Testing ten moments of four fermion modes

The c are fermion operators, and n = c†c. Does any state have these means?
  (a) ⟨n₁⟩ = 0.45, ⟨n₂⟩ = 0.45, ⟨n₃⟩ = 0.7, ⟨n₄⟩ = 0.6, ⟨n₁n₂⟩ = 0.05, ⟨n₃n₄⟩ = 0.45, ⟨c†₁c₂⟩ = 0, ⟨n₂c†₃c₄⟩ = 0.25, ⟨c†₁c†₃c₄c₂⟩ = 0.2, ⟨c†₁c†₄c₃c₂⟩ = 0
  (b) ⟨n₁⟩ = 0.46, ⟨n₂⟩ = 0.64, ⟨n₃⟩ = 0.76, ⟨n₄⟩ = 0.44, ⟨n₁n₂⟩ = 0.36, ⟨n₃n₄⟩ = 0.16, ⟨c†₁c₂⟩ = −0.24, ⟨n₂c†₃c₄⟩ = −0.06, ⟨c†₁c†₃c₄c₂⟩ = 0.12, ⟨c†₁c†₄c₃c₂⟩ = 0.04
  (c) ⟨n₁⟩ = 0.6, ⟨n₂⟩ = 0.6, ⟨n₃⟩ = 0.3, ⟨n₄⟩ = 0.3, ⟨n₁n₂⟩ = 0.4, ⟨n₃n₄⟩ = 0.1, ⟨c†₁c₂⟩ = 0, ⟨n₂c†₃c₄⟩ = −0.2, ⟨c†₁c†₃c₄c₂⟩ = 0, ⟨c†₁c†₄c₃c₂⟩ = 0.2
  (d) ⟨n₁⟩ = 0.68, ⟨n₂⟩ = 0.96, ⟨n₃⟩ = 0.2, ⟨n₄⟩ = 0.16, ⟨n₁n₂⟩ = 0.64, ⟨n₃n₄⟩ = 0, ⟨c†₁c₂⟩ = −0.08, ⟨n₂c†₃c₄⟩ = 0.36, ⟨c†₁c†₃c₄c₂⟩ = −0.08, ⟨c†₁c†₄c₃c₂⟩ = 0

(a) For A = x₁·c†₂c₁ + x₂·n₂ + x₃·c†₃c₄ + x₄·c†₄c₃ with real x, every state has ⟨A†A⟩ = xᵀMx ≥ 0 (the G condition). Here Mᵢⱼ is the real part of ⟨Oᵢ†Oⱼ⟩, for the operators O in A. The given means are real, so the adjoint of each operator has the same mean:
  M₁₁ = ⟨n₁⟩ − ⟨n₁n₂⟩; M₁₂ = ⟨c†₁c₂⟩; M₁₃ = ⟨c†₁c†₃c₄c₂⟩; M₁₄ = ⟨c†₁c†₄c₃c₂⟩
  M₂₂ = ⟨n₂⟩; M₂₃ = ⟨n₂c†₃c₄⟩; M₂₄ = ⟨n₂c†₃c₄⟩
  M₃₃ = ⟨n₄⟩ − ⟨n₃n₄⟩; M₃₄ = 0
  M₄₄ = ⟨n₃⟩ − ⟨n₃n₄⟩
With the given numbers, M = [[0.4, 0, 0.2, 0], [0, 0.45, 0.25, 0.25], [0.2, 0.25, 0.15, 0], [0, 0.25, 0, 0.25]]. No principal 2 × 2 minor is negative. Completing squares,
  20xᵀMx = 5(x₂ + x₄)² + 2(2x₁ + x₃)² + (5x₂ + x₃)² − 21x₂².

The squared forms are independent, so a negative coefficient makes xᵀMx negative for some x, and no state has these means. For example, A = n₂ + c†₂c₁ − 2c†₃c₄ − c†₄c₃ demands ⟨n₁⟩ + ⟨n₂⟩ + ⟨n₃⟩ + 4⟨n₄⟩ + 2⟨c†₁c₂⟩ − ⟨n₁n₂⟩ − 5⟨n₃n₄⟩ − 6⟨n₂c†₃c₄⟩ − 4⟨c†₁c†₃c₄c₂⟩ − 2⟨c†₁c†₄c₃c₂⟩ ≥ 0, but 0.45 + 0.45 + 0.7 + 4·0.6 − 0.05 − 5·0.45 − 6·0.25 − 4·0.2 = −0.6.

(b) With the given numbers, M = [[0.1, −0.24, 0.12, 0.04], [−0.24, 0.64, −0.06, −0.06], [0.12, −0.06, 0.28, 0], [0.04, −0.06, 0, 0.6]]. Completing squares,
  50xᵀMx = (1/14)(6x₁ − 3x₂ + 14x₃)² + (1/119)(17x₁ − 75x₂ + 14x₄)² + (1/8194)(99x₂ + 482x₄)² − (4123/241)x₂².

No state has these means: A = n₂ + 3c†₂c₁ − c†₃c₄ demands 9⟨n₁⟩ + ⟨n₂⟩ + ⟨n₄⟩ + 6⟨c†₁c₂⟩ − 9⟨n₁n₂⟩ − ⟨n₃n₄⟩ − 2⟨n₂c†₃c₄⟩ − 6⟨c†₁c†₃c₄c₂⟩ ≥ 0, but 9·0.46 + 0.64 + 0.44 + 6·(−0.24) − 9·0.36 − 0.16 − 2·(−0.06) − 6·0.12 = −0.22.

(c) With the given numbers, M = [[0.2, 0, 0, 0.2], [0, 0.6, −0.2, −0.2], [0, −0.2, 0.2, 0], [0.2, −0.2, 0, 0.2]]. Completing squares,
  5xᵀMx = (x₁ + x₄)² + (−x₂ + x₃)² + (1/2)(2x₂ − x₄)² − (1/2)x₄².

No state has these means: A = −n₂ + c†₂c₁ − c†₃c₄ − 2c†₄c₃ demands ⟨n₁⟩ + ⟨n₂⟩ + 4⟨n₃⟩ + ⟨n₄⟩ − 2⟨c†₁c₂⟩ − ⟨n₁n₂⟩ − 5⟨n₃n₄⟩ + 6⟨n₂c†₃c₄⟩ − 2⟨c†₁c†₃c₄c₂⟩ − 4⟨c†₁c†₄c₃c₂⟩ ≥ 0, but 0.6 + 0.6 + 4·0.3 + 0.3 − 0.4 − 5·0.1 + 6·(−0.2) − 4·0.2 = −0.2.

(d) With the given numbers, M = [[0.04, −0.08, −0.08, 0], [−0.08, 0.96, 0.36, 0.36], [−0.08, 0.36, 0.16, 0], [0, 0.36, 0, 0.2]]. Completing squares,
  25xᵀMx = (1/5)(9x₂ + 5x₄)² + (x₁ − 2x₂ − 2x₃)² + (1/95)(19x₂ + 25x₃)² − (125/19)x₃².

No state has these means: A = n₂ − c†₃c₄ − c†₄c₃ demands ⟨n₂⟩ + ⟨n₃⟩ + ⟨n₄⟩ − 2⟨n₃n₄⟩ − 4⟨n₂c†₃c₄⟩ ≥ 0, but 0.96 + 0.2 + 0.16 − 4·0.36 = −0.12.